Which excitation classes a density-matrix bound needs: triazene (H₂NNNH), (8e, 8o)

The model geometry is planar Cs, with these bond lengths in Å: N1–N2 1.32; N2–N3 1.24; N1–H1 1.02; N1–H2 1.01; N3–H3 1.04. Angles: N3–N2–N1 120°, H1–N1–N2 122°, H2–N1–N2 117°, H3–N3–N2 112°. Dihedrals: N3–N2–N1–H1 0°, H3–N3–N2–N1 0°. H is the Coulomb Hamiltonian of 8 electrons in the 8 natural orbitals of a ¹A′ CASSCF/cc-pVDZ solution, with 8 inner orbitals (7 a′, 1 a″) kept full. This finite model is defined by its integrals in double precision, and its lower bounds say nothing about the continuum.

Orbitals (Cs labels; main atomic weights):
1 (a′): σ(N1–N2, N1–H1); N1 2p 31%, N1 2s 25%, N2 2p 20%
2 (a′): σ(N1–N2, N1–H1); N1 2p 48%, N2 2p 24%
3 (a′): σ(N2–N3); N3 2p 43%, N2 2p 43%
4 (a″): π(N2–N3); N3 2p 56%, N2 2p 41%
5 (a″): π*(N2–N3); N2 2p 49%, N3 2p 42%
6 (a′): σ*(N2–N3); N3 2p 29%, N2 2s 24%, N2 2p 22%
7 (a′): σ*(N1–N2, N1–H1); H1 1s 34%, N2 2p 20%, N1 2s 20%
8 (a′): σ*(N1–N2, N1–H1); N1 2p 40%, N2 2p 26%, H1 1s 22%

The determinant Φ with occupations |22220000⟩ lies at −165.0182 hartree. E is H's lowest singlet eigenvalue, in millihartree (mEh) from there, and −E will be called the correlation energy. If operators are sorted by whether each index is filled or empty in Φ, which classes tighten the lower bound?

Energy bounds are rounded outwards (lower ones down, upper ones up). The gaps and percentages that follow come from the printed numbers.

⟨H⟩ is linear in the one- and two-electron density matrices (the moments), so its minimum under conditions that every state obeys is a lower bound, here certified in interval arithmetic. The minimizing moments are called the optimum. With annihilators a, occupations n = a†a and their total N, ⟨B†B⟩ ≥ 0 for any linear combination B of monomials aa (D), a†a† (Q) or a†a (G). For aaa (T1) or a†aa (T2), the three-electron terms cancel in ⟨B†B + BB†⟩ ≥ 0. The moments are spin-invariant, and obey the sum rules ⟨X(N − 8)⟩ = ⟨XS_z⟩ = 0 for X = 1 or a†a.

Full CI (924 ¹A′ functions) gives a state Ψ with the leading weights |22220000⟩ 0.935, |22202000⟩ 0.029, |22111100⟩ 0.0087, |11220011⟩ 0.0041, |22020200⟩ 0.0026, |20220002⟩ 0.0024 and occupations 1.985, 1.979, 1.977, 1.926, 0.074, 0.025, 0.019, 0.016. Ψ proves E ≤ −122.052 and is numerically exact, so a lower bound's gap to that is its own slack. DQG gives E ≥ −129.43 in 0.8 s, a gap of 7.378 mEh, or 6.0% of the correlation energy.

Write o for an annihilator on the filled orbitals 1, 2, 3 and 4, and v for one on the empty 5, 6, 7 and 8. The column Φ has ⟨B†B⟩, or ⟨B†B + BB†⟩, in Φ for a monomial B on distinct spin orbitals. Moments are uncertified. Barring one class of monomials from the B of DQG gives:
class | monomials | Φ | E ≥ without it | factor on the gap
oo (D) | C(8,2) = 28 | 1 | −133.80 | ×1.59
ov (D) | 8×8 = 64 | 0 | −130.18 | ×1.10
vv (D) | C(8,2) = 28 | 0 | −133.87 | ×1.60
o†o† (Q) | C(8,2) = 28 | 0 | −132.57 | ×1.43
o†v† (Q) | 8×8 = 64 | 0 | −129.92 | ×1.07
v†v† (Q) | C(8,2) = 28 | 1 | −132.56 | ×1.42
o†o (G) | 8×8 = 64 | 0 | −214.3 | ×12.5
o†v (G) | 8×8 = 64 | 0 | −520 | ×53.9
v†o (G) | 8×8 = 64 | 1 | −508 | ×52.3
v†v (G) | 8×8 = 64 | 0 | −221.6 | ×13.5

Without vv, the optimum violates D, for example on orbitals 4 [π(N2–N3)], 5 [π*(N2–N3)] and 8 [σ*(N1–N2, N1–H1)]. Take B₁ = a₄↓a₄↑, B₂ = a₅↓a₅↑ and B₃ = a₈↓a₈↑.
rounded mean of | Ψ | optimum
B₁†B₁ = n₄↑n₄↓ | 0.956 | 0.955
B₂†B₂ = n₅↑n₅↓ | 0.031 | 0.034
B₃†B₃ = n₈↑n₈↓ | 0.004 | 0.002
B₁†B₂ = a†₄↑a†₄↓a₅↓a₅↑ | −0.170 | −0.183
B₁†B₃ = a†₄↑a†₄↓a₈↓a₈↑ | −0.002 | −0.014
B₂†B₃ = a†₅↑a†₅↓a₈↓a₈↑ | 0.001 | −0.012
For B = B₁ + 4B₂ + 4B₃, the last column gives ⟨B†B⟩ = 0.955 + 16×0.034 + 16×0.002 − 8×0.183 − 8×0.014 − 32×0.012 = −0.429, against 0.172 in Ψ.

Without o†o†, the optimum violates Q, for example on orbitals 1 [σ(N1–N2, N1–H1)], 4 [π(N2–N3)] and 5 [π*(N2–N3)]. Take B₁ = a†₅↑a†₅↓, B₂ = a†₄↑a†₄↓ and B₃ = a†₁↑a†₁↓.
rounded mean of | Ψ | optimum
B₁†B₁ = (1−n₅↑)(1−n₅↓) = 1 − n₅↑ − n₅↓ + n₅↑n₅↓ | 0.956 | 0.955
B₂†B₂ = (1−n₄↑)(1−n₄↓) = 1 − n₄↑ − n₄↓ + n₄↑n₄↓ | 0.031 | 0.035
B₃†B₃ = (1−n₁↑)(1−n₁↓) = 1 − n₁↑ − n₁↓ + n₁↑n₁↓ | 0.004 | 0.002
B₁†B₂ = a₅↓a₅↑a†₄↑a†₄↓ = a†₄↑a†₄↓a₅↓a₅↑ | −0.170 | −0.180
B₁†B₃ = a₅↓a₅↑a†₁↑a†₁↓ = a†₁↑a†₁↓a₅↓a₅↑ | −0.003 | −0.033
B₂†B₃ = a₄↓a₄↑a†₁↑a†₁↓ = a†₁↑a†₁↓a₄↓a₄↑ | 0.001 | −0.005
For B = B₁ + 4B₂ + 4B₃, the last column gives ⟨B†B⟩ = 0.955 + 16×0.035 + 16×0.002 − 8×0.180 − 8×0.033 − 32×0.005 = −0.317, against 0.164 in Ψ.

Without o†v, the optimum violates G, for example on orbitals 1 [σ(N1–N2, N1–H1)], 4 [π(N2–N3)], 5 [π*(N2–N3)] and 8 [σ*(N1–N2, N1–H1)]. Take B₁ = a†₅↑a₄↑, B₂ = a†₄↓a₅↓ and B₃ = a†₁↑a₈↑.
rounded mean of | Ψ | optimum
B₁†B₁ = n₄↑(1−n₅↑) = n₄↑ − n₄↑n₅↑ | 0.962 | 0.926
B₂†B₂ = (1−n₄↓)n₅↓ = n₅↓ − n₄↓n₅↓ | 0.036 | 0.073
B₃†B₃ = (1−n₁↑)n₈↑ = n₈↑ − n₁↑n₈↑ | 0.002 | 0.043
B₁†B₂ = a†₄↑a₅↑a†₄↓a₅↓ = a†₄↑a†₄↓a₅↓a₅↑ | −0.170 | −0.259
B₁†B₃ = a†₄↑a₅↑a†₁↑a₈↑ = −a†₁↑a†₄↑a₈↑a₅↑ | −0.004 | −0.199
B₂†B₃ = a†₅↓a₄↓a†₁↑a₈↑ = −a†₁↑a†₅↓a₈↑a₄↓ | 0.001 | −0.001
For B = B₁ + 2B₂ + 2B₃, the last column gives ⟨B†B⟩ = 0.926 + 4×0.073 + 4×0.043 − 4×0.259 − 4×0.199 − 8×0.001 = −0.450, against 0.426 in Ψ.

Now add one three-index class to DQG. An eigenvalue is the least value of a condition's mean square over B with coefficients of norm 1, here at the DQG optimum (– if above −10⁻⁵).
class | monomials | Φ | eigenvalue | E ≥ | gap closed
ooo (T1) | C(8,3) = 56 | 1 | – | −129.43 | 0%
oov (T1) | C(8,2)×8 = 224 | 0 | −0.0034 | −126.42 | 41%
ovv (T1) | 8×C(8,2) = 224 | 0 | −0.0037 | −126.52 | 39%
vvv (T1) | C(8,3) = 56 | 1 | – | −129.43 | 0%
o†oo (T2) | 8×C(8,2) = 224 | 0 | −0.00011 | −129.43 | 0%
o†ov (T2) | 8×8×8 = 512 | 0 | −0.0033 | −126.97 | 33%
o†vv (T2) | 8×C(8,2) = 224 | 1 | – | −129.43 | 0%
v†oo (T2) | 8×C(8,2) = 224 | 1 | – | −129.43 | 0%
v†ov (T2) | 8×8×8 = 512 | 0 | −0.0026 | −126.50 | 40%
v†vv (T2) | 8×C(8,2) = 224 | 0 | −0.00094 | −129.43 | 0%

Within oov, the DQG optimum violates T1, for example on orbitals 1, 2 [σ(N1–N2, N1–H1)], 6 [σ*(N2–N3)] and 7 [σ*(N1–N2, N1–H1)]. Take B₁ = a₆↑a₂↑a₁↑ and B₂ = a₇↑a₂↑a₁↑ (braces are anticommutators).
rounded mean of | Ψ | DQG
{B₁†, B₁} = n₁↑n₂↑n₆↑ + (1−n₁↑)(1−n₂↑)(1−n₆↑) = 1 − n₁↑ − n₂↑ − n₆↑ + n₁↑n₂↑ + n₁↑n₆↑ + n₂↑n₆↑ | 0.0086 | 0.0054
{B₂†, B₂} = n₁↑n₂↑n₇↑ + (1−n₁↑)(1−n₂↑)(1−n₇↑) | 0.0019 | 0.0010
{B₁†, B₂} = [n₁↑n₂↑ − (1−n₁↑)(1−n₂↑)]a†₆↑a₇↑ = −(1 − n₁↑ − n₂↑)a†₆↑a₇↑ | 0.0034 | 0.0036
In the last column the cross term's size exceeds the Cauchy–Schwarz limit √(0.0054×0.0010) = 0.0023. For B = B₁ − 2B₂, ⟨B†B + BB†⟩ = 0.0054 + 4×0.0010 − 4×0.0036 = −0.0050, against 0.0026 in Ψ. Alone, this 2×2 block gives E ≥ −129.34, closing 1.2% of the gap.

Two classes in the same B also bring their cross terms. The best six of the 21 pairs within T1 or T2:
pair | their separate shares | E ≥ | gap closed
o†ov with v†vv | 33% and 0% | −124.97 | 60%
o†oo with v†ov | 0% and 40% | −124.97 | 60%
oov with ovv | 41% and 39% | −125.38 | 55%
o†ov with v†ov | 33% and 40% | −125.54 | 53%
o†vv with v†ov | 0% and 40% | −125.54 | 53%
ooo with ovv | 0% and 39% | −125.68 | 51%

Across o†ov and v†vv, the DQG optimum violates T2, for example on orbitals 4 [π(N2–N3)], 5 [π*(N2–N3)], 6 [σ*(N2–N3)] and 7 [σ*(N1–N2, N1–H1)]. Take B₁ = a†₇↓a₇↑a₅↑, B₂ = a†₆↓a₆↑a₅↑ and B₃ = a†₄↓a₅↑a₄↑.
rounded mean of | Ψ | DQG
{B₁†, B₁} = n₅↑n₇↑(1−n₇↓) + (1−n₅↑)(1−n₇↑)n₇↓ = n₇↓ + n₅↑n₇↑ − n₅↑n₇↓ − n₇↑n₇↓ | 0.00460 | 0.00356
{B₂†, B₂} = n₅↑n₆↑(1−n₆↓) + (1−n₅↑)(1−n₆↑)n₆↓ | 0.00502 | 0.00336
{B₃†, B₃} = n₄↑(1−n₄↓)n₅↑ + (1−n₄↑)n₄↓(1−n₅↑) | 0.00125 | 0.00157
{B₁†, B₂} = [n₅↑ + (1−n₅↑)]a†₆↓a†₇↑a₇↓a₆↑ = a†₆↓a†₇↑a₇↓a₆↑ | −0.00102 | −0.00110
{B₁†, B₃} = −[n₅↑ + (1−n₅↑)]a†₄↓a†₇↑a₇↓a₄↑ = −a†₄↓a†₇↑a₇↓a₄↑ | −0.00028 | −0.00140
{B₂†, B₃} = −[n₅↑ + (1−n₅↑)]a†₄↓a†₆↑a₆↓a₄↑ = −a†₄↓a†₆↑a₆↓a₄↑ | −0.00146 | −0.00186
For B = B₁ + B₂ + 2B₃, the last column gives ⟨B†B + BB†⟩ = 0.00356 + 0.00336 + 4×0.00157 − 2×0.00110 − 4×0.00140 − 4×0.00186 = −0.00204, against 0.00562 in Ψ. Alone, this 3×3 block gains next to nothing.

Across o†oo and v†ov, the DQG optimum violates T2, for example on orbitals 1 [σ(N1–N2, N1–H1)], 4 [π(N2–N3)], 5 [π*(N2–N3)] and 8 [σ*(N1–N2, N1–H1)]. Take B₁ = a†₄↓a₄↑a₁↑ and B₂ = a†₈↓a₅↑a₄↑.
rounded mean of | Ψ | DQG
{B₁†, B₁} = n₁↑n₄↑(1−n₄↓) + (1−n₁↑)(1−n₄↑)n₄↓ = n₄↓ + n₁↑n₄↑ − n₁↑n₄↓ − n₄↑n₄↓ | 0.00633 | 0.00551
{B₂†, B₂} = n₄↑n₅↑(1−n₈↓) + (1−n₄↑)(1−n₅↑)n₈↓ | 0.00073 | −0.00005
{B₁†, B₂} = −[n₄↑ + (1−n₄↑)]a†₁↑a†₈↓a₅↑a₄↓ = −a†₁↑a†₈↓a₅↑a₄↓ | 0.00001 | −0.00101
The last column's −0.00005 for B₂ is already impossible, and the cross term makes it worse. For B = B₁ + 4B₂, ⟨B†B + BB†⟩ = 0.00551 − 16×0.00005 − 8×0.00101 = −0.00337, against 0.01809 in Ψ. Alone, this 2×2 block gains next to nothing.

From the best pair, classes are added according to the eigenvalue that they expose at the last optimum.
added | eigenvalue | spin-adapted operators | E ≥ | gap over −E | DQG gap closed | seconds
o†ov, v†vv | −0.0052 | 280 | −124.97 | 2.4% | 60% | 1.1
v†ov | −0.0017 | 472 | −124.57 | 2.1% | 66% | 2.3
v†oo | −0.00074 | 560 | −122.975 | 0.76% | 87% | 3.3
o†oo | −0.00031 | 648 | −122.562 | 0.42% | 93% | 6.1
o†vv | −0.00013 | 736 | −122.369 | 0.26% | 96% | 10
ooo, oov, ovv, vvv | not calculated | 960 | −122.368 | 0.26% | 96% | 8.3

With 29% of the operators, o†ov and v†vv bring 63% of what all of T1 and T2 bring.